A sum of squares for the Hubbard model on a square

The operator cᵢσ removes an electron of spin σ, with nᵢσ = c†ᵢσcᵢσ and nᵢ = nᵢ↑ + nᵢ↓. Summing over both spins, over all sites and over the bonds 1–2, 1–4, 2–3, 3–4, H = −Σ t(c†ᵢσcⱼσ + h.c.) + Σ U nᵢ↑nᵢ↓. There are N particles. Enclose the lowest eigenvalue E₀ for
  (a) t = 1 on 2–3 and 2 elsewhere; U = 1; N = 3
  (b) t = 1; U = 2; N = 4

Bounds are rounded outwards (lower ones down, upper ones up). Unless stated otherwise, percentages come from the rounded numbers as printed.

(a) The aim is to write the energy as a constant plus squares A†A, whose means cannot be negative. H is unchanged by complex conjugation, ↑ ↔ ↓ and the site permutation (1 4)(2 3). Average the ground state over the group that these generate, and write ≃ between operators that then have equal means. Then H ≃ −16c†₁↑c₂↑ − 8c†₁↑c₄↑ − 4c†₂↑c₃↑ + 2n₁↑n₁↓ + 2n₂↑n₂↓. Take
  A₁ = 3c₁↑ − c₂↑ + 6c₃↑ − 6c₄↑
    A₁†A₁ = 9n₁↑ + n₂↑ + 36n₃↑ + 36n₄↑ − (3c†₁↑c₂↑ − 18c†₁↑c₃↑ + 18c†₁↑c₄↑ + 6c†₂↑c₃↑ − 6c†₂↑c₄↑ + 36c†₃↑c₄↑ + h.c.) ≃ 45n₁↑ + 37n₂↑ − 78c†₁↑c₂↑ + 48c†₁↑c₃↑ − 36c†₁↑c₄↑ − 12c†₂↑c₃↑
  A₂ = 6c†₁↑ + 6c†₂↑ + 5c†₃↑ + 7c†₄↑
    A₂†A₂ = 146 − 36n₁↑ − 36n₂↑ − 25n₃↑ − 49n₄↑ − (36c†₁↑c₂↑ + 30c†₁↑c₃↑ + 42c†₁↑c₄↑ + 30c†₂↑c₃↑ + 42c†₂↑c₄↑ + 35c†₃↑c₄↑ + h.c.) ≃ 146 − 85n₁↑ − 61n₂↑ − 142c†₁↑c₂↑ − 144c†₁↑c₃↑ − 84c†₁↑c₄↑ − 60c†₂↑c₃↑
  A₃ = n₁↑n₁↓
    A₃² = n₁↑n₁↓
  A₄ = n₄↑ − c†₄↑c₃↑ (a G condition, as squares of one-body operators are called)
    A₄†A₄ = n₃↑ + n₄↑ − n₃↑n₄↑ − (c†₃↑c₄↑ + h.c.) ≃ n₁↑ + n₂↑ − 2c†₁↑c₂↑ − n₁↑n₂↑
  (Σn − 3) ≃ −3 + 4n₁↑ + 4n₂↑, whose mean is 0
Let W = 6A₁†A₁ + 2A₂†A₂ + 53A₃² + 8A₄†A₄ − 27(Σn − 3), and compare it with the energy term by term:
operator | coefficient in W | in 48H
c†₁↑c₂↑ | 6·(−78) + 2·(−142) + 8·(−2) = −768 | −768
c†₁↑c₄↑ | 6·(−36) + 2·(−84) = −384 | −384
c†₂↑c₃↑ | 6·(−12) + 2·(−60) = −192 | −192
n₁↑n₁↓ | 53 | 96
n₂↑n₂↓ | 0 | 96
n₁↑ | 6·45 + 2·(−85) + 8 − 27·4 = 0 | 0
c†₁↑c₃↑ | 6·48 + 2·(−144) = 0 | 0
n₂↑ | 6·37 + 2·(−61) + 8 − 27·4 = 0 | 0
n₁↑n₂↑ | 8·(−1) = −8 | 0
1 | 2·146 − 27·(−3) = 373 | 0
So 48H ≃ W − 373 + 43n₁↑n₁↓ + 8n₁↑n₂↑ + 96n₂↑n₂↓. As ⟨W⟩ ≥ 0 and products of n's have means in [0, 1] and the other terms in [−½, ½], E₀ ≥ −373/48 ≥ −7.7709.

For an upper bound, take the state (unnormalized; a ket lists its sites' occupations 0, ↑, ↓ or 2, and its own creation operators stand in the order of those sites, ↑ before ↓):
  3|20↑0⟩ + 3|200↑⟩ + 2|↑↓↑0⟩ + 2|↑↓0↑⟩ − 3|↑0↑↓⟩ + 2|↑0↓↑⟩ − 3|↑002⟩ − 3|↓↑↑0⟩ − 3|↓↑0↑⟩ − 3|0↑↑↓⟩ + 2|0↑↓↑⟩ − 3|0↑02⟩ on sites 1, 2, 3 and 4, with ⟨c†₁↑c₂↑⟩ = ⟨c†₃↑c₄↑⟩ = 5/11, ⟨c†₁↓c₂↓⟩ = ⟨c†₃↓c₄↓⟩ = 3/22, ⟨c†₁↑c₄↑⟩ = ⟨c†₂↑c₃↑⟩ = ⟨n₂↑n₂↓⟩ = ⟨n₃↑n₃↓⟩ = 0, ⟨c†₁↓c₄↓⟩ = 9/22, ⟨c†₂↓c₃↓⟩ = 1/22, ⟨n₁↑n₁↓⟩ = ⟨n₄↑n₄↓⟩ = 9/44
This gives −8·(5/11) − 8·(3/22) − 4·(9/22) − 2·(1/22) = −71/11 from the hopping and 2·(9/44) = 9/22 from the interaction. So ⟨H⟩ = −133/22 ≤ −6.0454.

Hence −7.7709 ≤ E₀ ≤ −6.0454, a gap of 27% of the energy that the trial state gains by hopping (6.455). Numerically (uncertified) E₀ ≈ −7.2125, so the upper bound has 68% of the slack. Of the unrounded lower bound's slack in the ground state, in shares rounded to add up, the squares in turn hold 9%, 11%, 27%, under 1%, and the leftover terms 53%.

(b) H is unchanged by complex conjugation, ↑ ↔ ↓ and the site permutations (1 2 3 4) and (1 3). Average the ground state over the group that these generate, and write ≃ between operators that then have equal means. Then H ≃ −16c†₁↑c₂↑ + 8n₁↑n₁↓. Take
  A₁ = 3c₁↑ − 4c₂↑ + 3c₃↑ − 4c₄↑ − 2n₁↓c₁↑ + 6n₃↓c₃↑
    A₁†A₁ = 9n₁↑ + 16n₂↑ + 9n₃↑ + 16n₄↑ − 8n₁↑n₁↓ + 72n₃↑n₃↓ − (12c†₁↑c₂↑ − 9c†₁↑c₃↑ + 12c†₁↑c₄↑ + 12c†₂↑c₃↑ − 16c†₂↑c₄↑ + 12c†₃↑c₄↑ − 8n₁↓c†₁↑c₂↑ + 6n₁↓c†₁↑c₃↑ − 8n₁↓c†₁↑c₄↑ − 18n₃↓c†₁↑c₃↑ + 24n₃↓c†₂↑c₃↑ + 24n₃↓c†₃↑c₄↑ + 12n₁↓n₃↓c†₁↑c₃↑ + h.c.) ≃ 50n₁↑ − 96c†₁↑c₂↑ + 50c†₁↑c₃↑ + 64n₁↑n₁↓ − 64n₁↑c†₁↓c₂↓ + 24n₁↑c†₁↓c₃↓ − 24n₁↑n₃↑c†₁↓c₃↓
  A₂ = 9c†₁↑ + 4c†₂↑ + c†₃↑ + 4c†₄↑ − 6n₁↓c†₁↑ + 2n₃↓c†₃↑
    A₂†A₂ = 114 − 81n₁↑ − 72n₁↓ − 16n₂↑ − n₃↑ + 8n₃↓ − 16n₄↑ + 72n₁↑n₁↓ − 8n₃↑n₃↓ − (36c†₁↑c₂↑ + 9c†₁↑c₃↑ + 36c†₁↑c₄↑ + 4c†₂↑c₃↑ + 16c†₂↑c₄↑ + 4c†₃↑c₄↑ − 24n₁↓c†₁↑c₂↑ − 6n₁↓c†₁↑c₃↑ − 24n₁↓c†₁↑c₄↑ + 18n₃↓c†₁↑c₃↑ + 8n₃↓c†₂↑c₃↑ + 8n₃↓c†₃↑c₄↑ − 12n₁↓n₃↓c†₁↑c₃↑ + h.c.) ≃ 114 − 178n₁↑ − 160c†₁↑c₂↑ − 50c†₁↑c₃↑ + 64n₁↑n₁↓ + 64n₁↑c†₁↓c₂↓ − 24n₁↑c†₁↓c₃↓ + 24n₁↑n₃↑c†₁↓c₃↓
  (Σn − 4) ≃ −4 + 8n₁↑, whose mean is 0
Let W = A₁†A₁ + A₂†A₂ + 16(Σn − 4):
operator | in W | in 16H
c†₁↑c₂↑ | −96 − 160 = −256 | −256
n₁↑n₁↓ | 64 + 64 = 128 | 128
n₁↑ | 50 − 178 + 16·8 = 0 | 0
c†₁↑c₃↑ | 50 − 50 = 0 | 0
n₁↑c†₁↓c₃↓ | 24 − 24 = 0 | 0
n₁↑c†₁↓c₂↓ | −64 + 64 = 0 | 0
n₁↑n₃↑c†₁↓c₃↓ | −24 + 24 = 0 | 0
1 | 114 + 16·(−4) = 50 | 0
So 16H ≃ W − 50. As ⟨W⟩ ≥ 0, E₀ ≥ −25/8 = −3.125.

For an upper bound, take the product:
  2|20⟩ + 3|↑↓⟩ − 3|↓↑⟩ + 2|02⟩ on sites 1 and 2, with ⟨c†₁↑c₂↑⟩ = ⟨c†₁↓c₂↓⟩ = 6/13, ⟨n₁↑n₁↓⟩ = ⟨n₂↑n₂↓⟩ = 2/13
  2|20⟩ + 3|↑↓⟩ − 3|↓↑⟩ + 2|02⟩ on sites 3 and 4, with ⟨c†₃↑c₄↑⟩ = ⟨c†₃↓c₄↓⟩ = 6/13, ⟨n₃↑n₃↓⟩ = ⟨n₄↑n₄↓⟩ = 2/13
The blocks are created one after another. Between two of them, hopping has mean 0, and densities are independent. This gives −8·(6/13) = −48/13 from the hopping and 8·(2/13) = 16/13 from the interaction. So ⟨H⟩ = −32/13 ≤ −2.4615.

Hence −3.125 ≤ E₀ ≤ −2.4615, a gap of 18% of the energy that the trial state gains by hopping (3.692). Numerically E₀ ≈ −2.8284, so the upper bound has 55% of the slack. The squares hold 50%, 50%.